A ring of 16 squares around 1/6 of a flux quantum

· A · · · ·
B C D E · ·
F ○ ○ G H ·
I ○ ○ ○ J ·
K L M N O P

A flux f = 1/6 threads the hole ○, and the lettered unit squares are field-free, with Neumann walls. Bound the lowest eigenvalue λ₁ of the continuum magnetic Laplacian.

Bounds, including those on the difference between two levels, are rounded outwards (lower ones down, upper ones up). Gaps and that difference come from the printed bounds.

For an upper bound, let ψ have constant modulus, and let its phase change only across the strips from the hole to the outside: D, F, I, J, L, M and N of length 1; AC, EG and GH of length 2. They cross at right angles in G, and add like resistors, to Σ1/length = 17/2, so λ₁ ≤ (π/3)²/(16×17/2) ≤ 0.00807.

From below, split ψ into its means on the squares and a remainder, which costs at least π². That gives 1/λ₁ ≤ 1/a + 1/π², where a is the lowest level of the squares' graph Laplacian, with the phase π/3 on KL. Less 0.00488, that matrix has these Gaussian pivots:

square | neighbours | diagonal | pivot
A | C | 0.99512 | 0.995
B | C F | 1.99512 | 1.995
C | A B D | 2.99512 | 1.489
D | C E | 1.99512 | 1.324
E | D G | 1.99512 | 1.240
F | B I | 1.99512 | 1.187
G | E H | 1.99512 | 1.153
H | G J | 1.99512 | 1.128
I | F K | 1.99512 | 1.107
J | H O | 1.99512 | 1.092
K | I L | 1.99512 | 1.079
L | K M | 1.99512 | 1.068
M | L N | 1.99512 | 1.059
N | M O | 1.99512 | 1.051
O | J N P | 2.99512 | 1.005
P | O | 0.99512 | 0.00013

All 16 are positive, so a > 0.00488 and λ₁ ≥ 0.00487. On Crouzeix–Raviart triangles of diameter h:

h | edges | Liu's bound | linear Ritz | gap/Ritz | time
1 | 112 | 0.00547 | 0.00675 | 19% | 10 ms
1/2 | 416 | 0.00578 | 0.00630 | 8.3% | 20 ms
1/4 | 1600 | 0.00592 | 0.00613 | 3.4% | 40 ms
1/8 | 6272 | 0.005978 | 0.006061 | 1.4% | 0.2 s

Given Liu's bound on a higher level, Lehmann–Goerisch with quartic elements encloses two.

f | graph bound | given | λ₁ | λ₂ | strips' bound
1/16 | 0.000687 | λ₃ ≥ 0.241 | 0.0008475 to 0.0008476 | 0.1785 to 0.1786 | π²/8704 ≤ 0.00114
1/8 | 0.00274 | λ₃ ≥ 0.264 | 0.003387 to 0.003388 | 0.1593 to 0.1594 | π²/2176 ≤ 0.00454
1/6 | 0.00487 | λ₃ ≥ 0.28 | 0.006018 to 0.006019 | 0.1458 to 0.1459 | π²/1224 ≤ 0.00807
1/4 | 0.0108 | λ₃ ≥ 0.315 | 0.01350 to 0.01351 | 0.1196 to 0.1197 | π²/544 ≤ 0.0182
3/8 | 0.0244 | λ₃ ≥ 0.366 | 0.03016 to 0.03017 | 0.08434 to 0.08435 | 9π²/2176 ≤ 0.0409
7/16 | 0.0331 | λ₃ ≥ 0.386 | 0.04060 to 0.04061 | 0.06918 to 0.06920 | 49π²/8704 ≤ 0.0556
1/2 | 0.0420 | λ₃ ≥ 0.395 | 0.04892 to 0.04893 | 0.05929 to 0.05930 | π²/136 ≤ 0.0726

At f = 1/2 they avoid crossing by 0.0103 to 0.0104, and the lower quartic state has these probabilities, in percent and uncertified:

   ·  8.2    ·    ·    ·    ·
 5.5  7.6  9.7 10.9    ·    ·
 3.0    ○    ○ 11.1 10.7    ·
 0.9    ○    ○    ○  9.2    ·
 0.1  0.3  1.9  4.7  7.6  8.6